Stretching zero-point energy of HOK

Consider the 2 bonds of HOK, leaving out all other motion: 1 is K–O (2.223 Å, a = 1.35 Å⁻¹); 2 is O–H (0.956 Å, a = 2.33 Å⁻¹). With Δrᵢ a bond's extension and aᵢ its Morse parameter, let xᵢ = aᵢΔrᵢ ∈ ℝ, pᵢ = −i∂/∂xᵢ and yᵢ = 1 − exp(−xᵢ). Wilson's kinetic matrix and B3LYP/def2-TZVPP force constants, rounded and without couplings under 0.4%, give symmetric matrices g and f. In cm⁻¹, H = p·gp + y·fy, with

p·gp = 2.71p₁² + 96.5p₂² − 6.6p₁p₂,
y·fy = 19800y₁² + 39800y₂² + 510y₁y₂.

Bound its lowest eigenvalue E. All claims are about this model, not about experiment.

Bounds, including any figure marked "at least" or "at most", are rounded outwards (lower ones down, upper ones up); within lower bounds, ε and d·η/2 are rounded up, and the bonds' energies down. The percentages below come from the printed numbers.

Uncoupled, each bond would be a Morse oscillator with energy √(gᵢᵢfᵢᵢ) − gᵢᵢ/4, in all 230.964 + 1935.645 = 2166.609. Since |2gᵢⱼpᵢpⱼ| ≤ ε(gᵢᵢpᵢ² + gⱼⱼpⱼ²) for ε = |gᵢⱼ|/√(gᵢᵢgⱼⱼ), and likewise for f, paying for the cross terms leaves the shares (0.795, 0.795) of the gᵢᵢ and (0.99, 0.99) of the fᵢᵢ. So E ≥ 204.96 + 1719.44 = 1924.4, and with one quantum in bond 1 the next level is at least 2331.1.

Completing a square with any vector field F(x) gives p·gp ≥ div F − F·g⁻¹F. Take F = N(y − η) for a matrix N with diagonal d, so that div F = Σdᵢ(1 − yᵢ), and put η = f⁻¹d/2. What remains is a quadratic form, and

E ≥ tr N − d·η/2 whenever f − Nᵀg⁻¹N ⪰ 0.

For N = diag(165.5, 1879.7) that matrix has the pivots 9250, 0.411, and E ≥ 2045.2 − 22.50. The choice N = √(gf) makes the matrix vanish. Its trace is half the sum of the harmonic frequencies 453.5, 3919.8, which before their rounding is at least 2186.6557. It has d = (227.38, 1959.27) and η = (0.00543, 0.0246), whose unrounded values give d·η/2 ≤ 24.6956. A rounded version that passes the test exactly is N = [227.38, −59.75; −18.63, 1959.27], which gives 2161.954.

From above, take the product of exp(−bᵢ(1 − mᵢ)xᵢ + bᵢyᵢ), with b = (85.48, 20.31) and means ⟨y⟩ = m = (0.00553, 0.0246). Its energy is 1071.04 (kinetic) + 1070.89 (variances) + 24.76 (m·fm). Ritz's method multiplies it by polynomials in y. Each distance below is to the best opposite bound, 2161.9676 or 2161.9693, relative to the anharmonic correction 24.6956.

method | bound | distance | time
N diagonal | ≥ 2022.70 | 564% | 20 ms
N full (4 entries) | ≥ 2161.9601 | 0.037% | 2 ms
degree 0 (1 function) | ≤ 2166.7 | 19% | 10 ms
degree 2 (6 functions) | ≤ 2162.08 | 0.46% | 10 ms
degree 4 (15 functions) | ≤ 2161.9704 | 0.011% | 10 ms
degree 6 (28 functions) | ≤ 2161.9693 | 0.0069% | 20 ms

Temple's inequality, with the variance 0.2571 at degree 6 and the next level's bound 2331.1, gives E ≥ 2161.9676. That beats the full N. So 2161.9676 ≤ E ≤ 2161.9693 for HOK, and the uncoupled value is too high by at least 4.6.

Relative to the diagonal, bonds 1 and 2 are coupled by −0.204 in g and 0.009 in f, and their y's have correlation −0.067 in the Ritz state. Ignoring it costs at most 140 from below (N diagonal) and at most 4.8 from above (a product).

For other masses, recalculate the full N, and the Ritz value at degree 6 with b and m adapted to the new g. A deuteron on bond 2 makes g₂₂ = 51.13 and 1636.292 ≤ E ≤ 1636.309.

Gaps and ratios use the printed bounds unless stated. Intermediate decimals and uncertified values are each rounded from full precision. The final lower bound is from Temple's inequality. The rounded N that is printed proves less.